Which solvable potential comes closest to a Cornell potential with a softened coupling for strangeonium?

In the continuum in three dimensions, H = −2∇² + V(r), in GeV and GeV⁻¹, for two quarks of mass 0.5, with V(r) = −0.6(1 − e^(−4r))/r + 0.16r. With n radial nodes, bound the levels (n = 0, ℓ = 0), (n = 0, ℓ = 1), (n = 0, ℓ = 2) and (n = 1, ℓ = 1) by pointwise comparison with solvable potentials. Errors, in brackets, are relative to the kinetic energy.

Bounds are rounded outwards (lower ones down, upper ones up). Errors and the gap come from the printed numbers.

Let U be V plus the centrifugal term. If U − W ≥ c everywhere, min–max puts each level above c plus W's level, and U − W ≤ c puts it below. Each c is proved in interval arithmetic, for rounded parameters. Only some of the forms tried are listed. On each side the last is the best, leaving aside any that barely improves on a simpler one. Errors are measured from the middle of the node count's interval.

For n = 0, ℓ = 0, U = −0.6(1 − e^(−4r))/r + 0.16r, and a validated node count gives 0.6392 < E < 0.6393, with a kinetic energy near 0.374.
- The Coulomb form, W = 2[s(s − 1)/r² − b/r], has the level 2[−b²/(2n + 2s)²]. With s = 1 and b = 0.797: W = −1.594/r and U − W ≥ 0.7976, tightest at r ≈ 2.5. Adding 2[−(0.797/2)²] ≈ −0.317605 gives E ≥ 0.479 (43%).
- The Pöschl–Teller form, W = 2[α²s(s − 1)/sinh²(αr) − α²b(b + 1) sech²(αr)], has the level 2[−α²(b − s − 2n)²] if b > s + 2n. With α = 0.26, s = 0.83 and b = 2.54: W = −0.01907672/sinh²(0.26r) − 1.21566432 sech²(0.26r) and U − W ≥ 0.9822, tightest at r ≈ 1.0 and 4.1. Adding 2[−(0.26·1.71)²] ≈ −0.3953 gives E ≥ 0.586 (14%).
- From below, the search found no gain from moving s away from 1 in the Coulomb form.
- The oscillator form, W = 2[s(s − 1)/r² + b²r²], has the level 2[b(4n + 2s + 1)]. With s = 1 and b = 0.123: W = 0.030258r² and U − W ≤ 0.018, tightest at r ≈ 3.5. Adding 2[0.123·3] ≈ 0.7380 gives E ≤ 0.756 (31%).
- The trigonometric Rosen–Morse form, W = 2[s(s − 1)α²/sin²(αr) − bα cot(αr)], has the level 2[−b²/(2n + 2s)² + α²(n + s)²] inside a wall at π/α. With α = 0.35, s = 1.2 and b = 0.755: W = 0.0588/sin²(0.35r) − 0.5285 cot(0.35r) and U − W ≤ 0.526, tightest at r ≈ 1.2 and 4.6. Adding 2[0.42² − (0.755/2.4)²] ≈ 0.1549 gives E ≤ 0.681 (11%).
- From above, the search found no gain from moving s away from 1 in the oscillator form.
The gap is 25%. This is how far the two best curves lie from U:
r | 0.77 | 1.7 | 3 | 4.8 | 6.8
probability inside r | 2% | 16% | 50% | 85% | 98%
Pöschl–Teller, below | 0.035 | 0.035 | 0.021 | 0.010 | 0.154
trigonometric Rosen–Morse, above | 0.062 | 0.013 | 0.021 | 0.0005 | 0.204

For n = 0, ℓ = 1, U = −0.6(1 − e^(−4r))/r + 0.16r + 4/r², and a validated node count gives 1.1116 < E < 1.1117, with a kinetic energy near 0.464.
- Coulomb, with s = 2 and b = 1.84: W = 4/r² − 3.68/r and U − W ≥ 1.4039, tightest at r ≈ 4.4. Adding 2[−(1.84/4)²] ≈ −0.4232 gives E ≥ 0.980 (28%).
- Pöschl–Teller, with α = 0.12, s = 1.79 and b = 7.51: W = 0.04072608/sinh²(0.12r) − 1.84061088 sech²(0.12r) and U − W ≥ 2.04392, tightest at r ≈ 2.7 and 6.5. Adding 2[−(0.12·5.72)²] ≈ −0.9423 gives E ≥ 1.101 (2.3%).
- Oscillator, with s = 2 and b = 0.0936: W = 4/r² + 0.01752192r² and U − W ≤ 0.2429, tightest at r ≈ 5.2. Adding 2[0.0936·5] ≈ 0.9360 gives E ≤ 1.179 (15%).
- Trigonometric Rosen–Morse, with α = 0.21, s = 2.49 and b = 1.88: W = 0.32723082/sin²(0.21r) − 0.7896 cot(0.21r) and U − W ≤ 0.8659, tightest at r ≈ 2.9 and 6.7. Adding 2[0.5229² − (1.88/4.98)²] ≈ 0.2618 gives E ≤ 1.128 (3.5%).

For n = 0, ℓ = 2, U = −0.6(1 − e^(−4r))/r + 0.16r + 12/r², and a validated node count gives 1.47547 < E < 1.47548, with a kinetic energy near 0.561.
- Coulomb, with s = 3 and b = 3.04: W = 12/r² − 6.08/r and U − W ≥ 1.8727, tightest at r ≈ 5.9. Adding 2[−(3.04/6)²] ≈ −0.5134 gives E ≥ 1.359 (21%).
- Pöschl–Teller, with α = 0.089, s = 2.76 and b = 11.7: W = 0.0769540992/sinh²(0.089r) − 2.35396278 sech²(0.089r) and U − W ≥ 2.73641, tightest at r ≈ 4.1 and 8.1. Adding 2[−(0.089·8.94)²] ≈ −1.26615 gives E ≥ 1.4702 (0.94%).
- Oscillator, with s = 3 and b = 0.0816: W = 12/r² + 0.01331712r² and U − W ≤ 0.3851, tightest at r ≈ 6.5. Adding 2[0.0816·7] ≈ 1.1424 gives E ≤ 1.528 (9.4%).
- Trigonometric Rosen–Morse, with α = 0.16, s = 3.76 and b = 3.18: W = 0.53133312/sin²(0.16r) − 1.0176 cot(0.16r) and U − W ≤ 1.11816, tightest at r ≈ 4.3 and 8.1. Adding 2[0.6016² − (3.18/7.52)²] ≈ 0.36620 gives E ≤ 1.4844 (1.6%).

For n = 1, ℓ = 1, U = −0.6(1 − e^(−4r))/r + 0.16r + 4/r², and a validated node count gives 1.7055 < E < 1.7056, with a kinetic energy near 0.642.
- Coulomb, with s = 2 and b = 3.04: W = 4/r² − 6.08/r and U − W ≥ 1.8727, tightest at r ≈ 5.9. Adding 2[−(3.04/6)²] ≈ −0.5134 gives E ≥ 1.359 (54%).
- Pöschl–Teller, with α = 0.093, s = 1.78 and b = 11.5: W = 0.0240165432/sinh²(0.093r) − 2.4865875 sech²(0.093r) and U − W ≥ 2.7168, tightest at r ≈ 9.5. Adding 2[−(0.093·7.72)²] ≈ −1.0309 gives E ≥ 1.685 (3.2%).
- Oscillator, with s = 2 and b = 0.074: W = 4/r² + 0.010952r² and U − W ≤ 0.5048, tightest at r ≈ 7.8. Adding 2[0.074·9] ≈ 1.3320 gives E ≤ 1.837 (20%).
- Trigonometric Rosen–Morse, with α = 0.17, s = 2.7 and b = 2.6: W = 0.265302/sin²(0.17r) − 0.884 cot(0.17r) and U − W ≤ 1.1965, tightest at r ≈ 2.7 and 9.6. Adding 2[0.629² − (2.6/7.4)²] ≈ 0.5444 gives E ≤ 1.741 (5.5%).

By these comparisons, the step from (n = 0, ℓ = 2) up to (n = 1, ℓ = 1) is between 0.200 and 0.271, which proves their order.